LiHe⁴⁺ at a bond length of 1.5 in a trap: bounding the mean square distance from the axis from both sides by a moment bootstrap

An electron moves around two fixed nuclei on the z axis: A, of charge 3, at z = −0.75, and B, of charge 2, at z = 0.75. Its distances are a from A, b from B and r from the origin. A harmonic trap of frequency 10 is centred on the origin. E is the ground-state energy. In atomic units, without the constant Coulomb energy between A and B,
  H = −∇²/2 + V, with V = −3/a − 2/b + 50r².
Take it as known from a trial state that E ≤ 8.24599. The trial state's other means are not bounds, however. The task is to bound the mean square distance from the axis in the exact state, without a basis set.

Use the prolate spheroidal coordinates λ = 2(a + b)/3 and μ = 2(a − b)/3, and let p = λ² − μ², so that λ ≥ 1, −1 ≤ μ ≤ 1 and V = 225(−1 + λ² + μ²)/8 − 20λ/(3p) + 4μ/(3p). The lowest state is unique and has no nodes, so it is a function of λ and μ. With Δ = ∇²,
  |∇λ|² = 16(λ² − 1)/(9p), |∇μ|² = 16(1 − μ²)/(9p), ∇λ·∇μ = 0, Δλ = 32λ/(9p), Δμ = −32μ/(9p).
The quantity to bound is the mean of O = −9/16 + 9λ²/16 + 9μ²/16 − 9λ²μ²/16. In the trial state, which comes from a large variational calculation, this mean is about 0.094 (computed).

Let ψ be the lowest state, ⟨X⟩ the mean of X with weight |ψ|², and g = ∇ ln ψ. For any function f, ⟨f(H − E)⟩ = 0, which after integrating by parts reads
  ⟨f|g|²/2 + f(V − E) − Δf/4⟩ = 0.
For any vector field Y, integrating by parts gives
  ⟨Y·g + div Y/2⟩ = 0,
where div(h∇v) = ∇h·∇v + hΔv. Here Y and ∇f must stay bounded near the charges, have no jumps, and grow at most like a power, so that no boundary term is left. The bootstrap keeps a few of these identities, forgets that they come from a wave function, and allows any probability distribution of the configuration and of g that satisfies them. The bound is the most extreme mean of any allowed distribution. An identity that this distribution already satisfies can't improve it alone. One that it violates may not either, if other distributions tie with it. To prove a bound, add the identities with multipliers, so that f and Y become sums. Completing the square in g gives
  ⟨f(V − E) − Δf/4 + div Y/2 − |Y|²/(2f)⟩ ≤ 0, provided that f ≥ 0.
As f ≥ 0, this stays true with E raised to 8.24599. Call the function in these brackets U. Then if O + U ≥ C everywhere, ⟨O⟩ ≥ C, and if O − U ≤ C everywhere, ⟨O⟩ ≤ C. “Proved” means that this was verified rigorously for all configurations by Bernstein subdivision. Proved bounds are rounded outwards. Limits are for ε → 0⁺, and a vanishing probability can still add to a mean that is large there. The distributions are rounded, so they meet even the kept identities only to within about 3% of their terms.

Each round scans a list of 26 simple identities for single additions, taking each f with its matching Y. It also looks for groups, by adding all the identities up to some degree and, if they gain, dropping the least useful in turn. It sets aside additions that gain too little, are numerically doubtful, or would bring more than 6 new identities or 14 in all. Of the rest it keeps the one with the largest estimate of ln(old gap/new gap)/(n + 1), even if another has a better bound. Here n is the number of identities added, and the gap is to the trial state's mean of O. Any other additions shown are picked afterwards, and only if their bounds are worse and don't nearly tie. The tests on the distributions also come afterwards, and play no part in the choice.

First the lower bound. Start with (1) and (2):
  (1) f = 1: ⟨|g|²⟩/2 + 225⟨−1 + λ² + μ²⟩/8 − 20⟨λ/p⟩/3 + 4⟨μ/p⟩/3 − E = 0.
  (2) Y = ∇λ: ⟨∇λ·g⟩ + 16⟨λ/p⟩/9 = 0.
These alone give nothing beyond the range of O itself (computed).

Round 1. Some of the candidate identities:
  (3) f = μ: ⟨μ|g|²⟩/2 + 8⟨μ/p⟩/9 − 20⟨λμ/p⟩/3 + 4⟨μ²/p⟩/3 + 225⟨μ(−1 + λ² + μ²)⟩/8 − E⟨μ⟩ = 0.
  (4) Y = μ∇λ: ⟨μ∇λ·g⟩ + 16⟨λμ/p⟩/9 = 0.
  (5) Y = μ²∇λ: ⟨μ²∇λ·g⟩ + 16⟨λμ²/p⟩/9 = 0.
  (6) Y = λ∇μ: ⟨λ∇μ·g⟩ − 16⟨λμ/p⟩/9 = 0.
Adding identities to those kept so far would give (computed):
  (3) and (4): no gain (meaning under about 1% of what is left to gain)
  (5): ⟨O⟩ ≥ 0.039
  (6): no gain
Keep (5). With f = 0.0055 and Y = (0.07 − 0.04μ²)∇λ, ⟨O⟩ ≥ 0.037 is proved.

Round 2. Some of the candidate identities:
  (7) Y = ∇μ: ⟨∇μ·g⟩ − 16⟨μ/p⟩/9 = 0.
  (8) Y = μ∇μ: ⟨μ∇μ·g⟩ + 8⟨1/p⟩/9 − 8⟨μ²/p⟩/3 = 0.
  (9) f = μ²: ⟨μ²|g|²⟩/2 − 8⟨(1 − μ²)/p⟩/9 + 16⟨μ²/p⟩/9 − 20⟨λμ²/p⟩/3 + 4⟨μ³/p⟩/3 + 225⟨μ²(−1 + λ² + μ²)⟩/8 − E⟨μ²⟩ = 0.
  (10) Y = μ²∇μ: ⟨μ²∇μ·g⟩ + 16⟨μ/p⟩/9 − 32⟨μ³/p⟩/9 = 0.
  (11) f = λ: ⟨λ|g|²⟩/2 − 8⟨λ/p⟩/9 − 20⟨λ²/p⟩/3 + 225⟨λ(−1 + λ² + μ²)⟩/8 + 4⟨λμ/p⟩/3 − E⟨λ⟩ = 0.
  (12) Y = λ∇λ: ⟨λ∇λ·g⟩ + 8⟨λ²/p⟩/3 − 8⟨1/p⟩/9 = 0.
Adding identities to those kept so far would give (computed):
  (7): no gain
  (7), (8), (9) and (10): ⟨O⟩ ≥ 0.053
  (11) and (12): ⟨O⟩ ≥ 0.041
Keep (7), (8), (9) and (10). Leaving one of them out would give, for example (computed):
  (7), (8) and (10) alone: ⟨O⟩ ≥ 0.042
  (7), (8) and (9) alone: ⟨O⟩ ≥ 0.050
With f = 0.0084 + 0.012μ² and Y = (0.091 + 0.02μ²)∇λ + (0.003 + 0.04μ + 0.013μ²)∇μ, ⟨O⟩ ≥ 0.052 is proved.

Round 3. Some of the candidate identities:
  (13) Y = λ²∇μ: ⟨λ²∇μ·g⟩ − 16⟨λ²μ/p⟩/9 = 0.
Adding identities to those kept so far would give (computed):
  (6): no gain
  (13): no gain
  (12): ⟨O⟩ ≥ 0.066
Keep (12). With f = 0.0156 + 0.017μ² and Y = (0.009 + 0.13λ + 0.05μ²)∇λ + (0.004 + 0.078μ + 0.02μ²)∇μ, ⟨O⟩ ≥ 0.064 is proved.

Round 4. Some of the candidate identities:
  (14) Y = λμ∇μ: ⟨λμ∇μ·g⟩ + 8⟨λ/p⟩/9 − 8⟨λμ²/p⟩/3 = 0.
  (15) f = λ²: ⟨λ²|g|²⟩/2 − 8⟨(λ² − 1)/p⟩/9 − 16⟨λ²/p⟩/9 − 20⟨λ³/p⟩/3 + 225⟨λ²(−1 + λ² + μ²)⟩/8 + 4⟨λ²μ/p⟩/3 − E⟨λ²⟩ = 0.
  (16) f = λμ: ⟨λμ|g|²⟩/2 − 20⟨λ²μ/p⟩/3 + 4⟨λμ²/p⟩/3 + 225⟨λμ(−1 + λ² + μ²)⟩/8 − E⟨λμ⟩ = 0.
  (17) Y = λμ∇λ: ⟨λμ∇λ·g⟩ + 8⟨λ²μ/p⟩/3 − 8⟨μ/p⟩/9 = 0.
Adding identities to those kept so far would give (computed):
  (11), (14) and (15): ⟨O⟩ ≥ 0.0749
  (11): no gain
  (4): no gain
  (16) and (17): no gain
Keep (11), (14) and (15). Leaving one of them out would give, for example (computed):
  (11) and (14) alone: ⟨O⟩ ≥ 0.0666
  (11) and (15) alone: ⟨O⟩ ≥ 0.0663
With f = 0.1655 − 0.215λ + 0.07λ² + 0.017μ² and Y = (0.383 − 0.25λ + 0.07μ²)∇λ + (0.0045 + 0.567μ − 0.46λμ + 0.018μ²)∇μ, ⟨O⟩ ≥ 0.0743 is proved.

Now the upper bound. Start with (1) and (2).
With f = 0.028 and Y = 0.13∇λ, ⟨O⟩ ≤ 0.263 is proved.
The allowed distribution with the largest ⟨O⟩ is about this one (computed), which no wave function has:
  probability 1 at λ = 1.206, μ = −0.01 (0.90 from A), with g = −4.64∇λ
  probability 1.2ε at λ = 1, μ = ε − 1 (at A), with g = −4.64∇λ

Round 1. Some of the candidate identities, tested on this distribution with E = 8.24599:
  (8) as above.
    Here the left side is 0 + 1.14 − 1.60 ≈ −0.46.
  (12) as above.
    Here the left side is −3.11 + 4.27 − 1.14 ≈ 0.02.
  (9) as above.
    Here the left side is 0.0006 − 0.61 + 1.07 − 4.00 − 0.80 + 0.001 − 0.0008 ≈ −4.34.
  (5) as above.
    Here the left side is −0.0003 + 1.07 ≈ 1.07.
  (15) as above.
    Here the left side is 8.7 − 0.3 − 2.8 − 12.0 + 18.6 − 0.8 − 12.0 ≈ −0.6.
  (18) Y = λ²∇λ: ⟨λ²∇λ·g⟩ + 32⟨λ³/p⟩/9 − 16⟨λ/p⟩/9 = 0.
    Here the left side is −3.75 + 6.42 − 2.54 ≈ 0.13.
  (6) as above.
    Here the left side is 0 + 1.08 ≈ 1.08.
  (11) as above.
    Here the left side is 7.2 − 1.3 − 10.7 + 15.4 − 0.8 − 9.9 ≈ −0.1.
Adding identities to those kept so far would give (computed):
  (5), (8), (9), (12), (15) and (18): ⟨O⟩ ≤ 0.135
  (6): ⟨O⟩ ≤ 0.249
  (11) and (12): ⟨O⟩ ≤ 0.252
Keep (5), (8), (9), (12), (15) and (18). Leaving one of them out would give, for example (computed):
  (5), (8), (9), (12) and (15) alone: ⟨O⟩ ≤ 0.157
  (8), (9), (12), (15) and (18) alone: ⟨O⟩ ≤ 0.176
With f = −0.0377 + 0.043λ² + 0.017μ² and Y = (0.405 − 1.3λ + 0.9λ² + 0.2μ²)∇λ + 0.047μ∇μ, ⟨O⟩ ≤ 0.137 is proved.
The allowed distribution with the largest ⟨O⟩ is about this one (computed), which no wave function has:
  probability 0.629 at λ = 1.128, μ = −0.02 (0.83 from A), with g = −4.93∇λ + 0.055∇μ
  probability 0.28 at λ = 1, μ = −0.38 (between A and B, 0.47 from A), with g = −4.37∇λ + 2.3∇μ
  probability 0.074 at λ = 1.39, μ = 0 (in the midplane), with g = −7.42∇λ
  probability 0.017 at λ = 1.09, μ = −1 (on the axis, 0.068 from A), with g = −8.47∇λ + 1.5∇μ

Round 2. Some of the candidate identities, tested on this distribution with E = 8.24599:
  (19) Y = λ²μ∇μ: ⟨λ²μ∇μ·g⟩ + 8⟨λ²/p⟩/9 − 8⟨λ²μ²/p⟩/3 = 0.
    Here the left side is −0.44 + 1.01 − 0.41 ≈ 0.16.
  (10) as above.
    Here the left side is 0.165 − 0.399 + 0.385 ≈ 0.151.
  (4) as above.
    Here the left side is 0.280 − 0.416 ≈ −0.136.
  (13) as above.
    Here the left side is 1.21 + 0.43 ≈ 1.64.
  (7) as above.
    Here the left side is 1.19 + 0.40 ≈ 1.59.
Adding identities to those kept so far would give (computed):
  (19): ⟨O⟩ ≤ 0.110
  (10): ⟨O⟩ ≤ 0.132
  (4): ⟨O⟩ ≤ 0.134
  (13): ⟨O⟩ ≤ 0.133
  (7): ⟨O⟩ ≤ 0.133
Keep (19). With f = −0.04184 + 0.042λ² + 0.016μ² and Y = (0.32 − 1.127λ + 0.8λ² + 0.12μ²)∇λ + (0.3λ²μ − 0.303μ)∇μ, ⟨O⟩ ≤ 0.1104 is proved.
The allowed distribution with the largest ⟨O⟩ is about this one (computed), which no wave function has:
  probability 0.585 at λ = 1.074, μ = −0.24 (0.63 from A), with g = −5.22∇λ + 1.4∇μ
  probability 0.21 at λ = 1, μ = −0.3 (between A and B, 0.53 from A), with g = −2.38∇λ − 0.56∇μ
  probability 0.17 at λ = 1.291, μ = −0.12 (0.88 from A), with g = −7.05∇λ + 0.83∇μ
  probability 0.035 at λ = 1.085, μ = −1 (on the axis, 0.064 from A), with g = −6.74∇λ + 2.13∇μ

Round 3. Some of the candidate identities, tested on this distribution with E = 8.24599:
  (4) as above.
    Here the left side is 0.705 − 0.777 ≈ −0.072.
  (20) Y = λμ²∇λ: ⟨λμ²∇λ·g⟩ + 8⟨λ²μ²/p⟩/3 − 8⟨μ²/p⟩/9 = 0.
    Here the left side is −0.518 + 0.777 − 0.223 ≈ 0.036.
  (3) as above.
    Here the left side is −2.49 − 0.36 + 2.91 + 0.33 − 2.54 + 2.13 ≈ −0.02.
  (7) as above.
    Here the left side is 1.19 + 0.72 ≈ 1.91.
  (6) as above.
    Here the left side is 1.33 + 0.78 ≈ 2.11.
Adding identities to those kept so far would give (computed):
  (4): no gain
  (20): ⟨O⟩ ≤ 0.1060
  (3) and (4): ⟨O⟩ ≤ 0.1082
  (7): ⟨O⟩ ≤ 0.1087
  (6): ⟨O⟩ ≤ 0.1086
Keep (20). With f = −0.0459 + 0.046λ² + 0.0124μ² and Y = (0.382 − 1.286λ + 0.9λ² − 0.055μ² + 0.15λμ²)∇λ + (0.3λ²μ − 0.3μ)∇μ, ⟨O⟩ ≤ 0.1066 is proved.
The allowed distribution with the largest ⟨O⟩ is about this one (computed), which no wave function has:
  probability 0.657 at λ = 1.072, μ = −0.23 (0.63 from A), with g = −5.68∇λ + 1.4∇μ
  probability 0.16 at λ = 1.27, μ = −0.2 (0.80 from A), with g = −7.15∇λ + 1.3∇μ
  probability 0.16 at λ = 1, μ = −0.36 (between A and B, 0.48 from A), with g = −4.87∇λ
  probability 0.013 at λ = 1.055, μ = −1 (on the axis, 0.041 from A), with g = −7.36∇λ + 1.9∇μ
  probability 0.007 at λ = 1.3, μ = −1 (on the axis, 0.23 from A), with g = −8.39∇λ + 4.68∇μ
  probability 0.003 at λ = 1.06, μ = −1 (on the axis, 0.045 from A), with g = −7.37∇λ + 2∇μ

Round 4. Some of the candidate identities, tested on this distribution with E = 8.24599:
  (6) as above.
    Here the left side is 1.80 + 0.71 ≈ 2.51.
  (4) as above.
    Here the left side is 0.680 − 0.711 ≈ −0.031.
  (10) as above.
    Here the left side is 0.084 − 0.665 + 0.591 ≈ 0.010.
  (7) as above.
    Here the left side is 1.64 + 0.66 ≈ 2.30.
  (13) as above.
    Here the left side is 1.99 + 0.76 ≈ 2.75.
Adding identities to those kept so far would give (computed):
  (6): ⟨O⟩ ≤ 0.1046
  (4): no gain
  (10): no gain
  (6) and (10): ⟨O⟩ ≤ 0.1032
  (7): ⟨O⟩ ≤ 0.1047
  (13): ⟨O⟩ ≤ 0.1045
Keep (6) and (10). With f = −0.04279 + 0.044λ² + 0.0103μ² and Y = (0.372 − 1.23λ + 0.86λ² − 0.058μ² + 0.14λμ²)∇λ + (0.0015λ − 0.294μ + 0.008μ² + 0.3λ²μ)∇μ, ⟨O⟩ ≤ 0.1036 is proved.

Together, 0.0743 ≤ ⟨O⟩ ≤ 0.1036.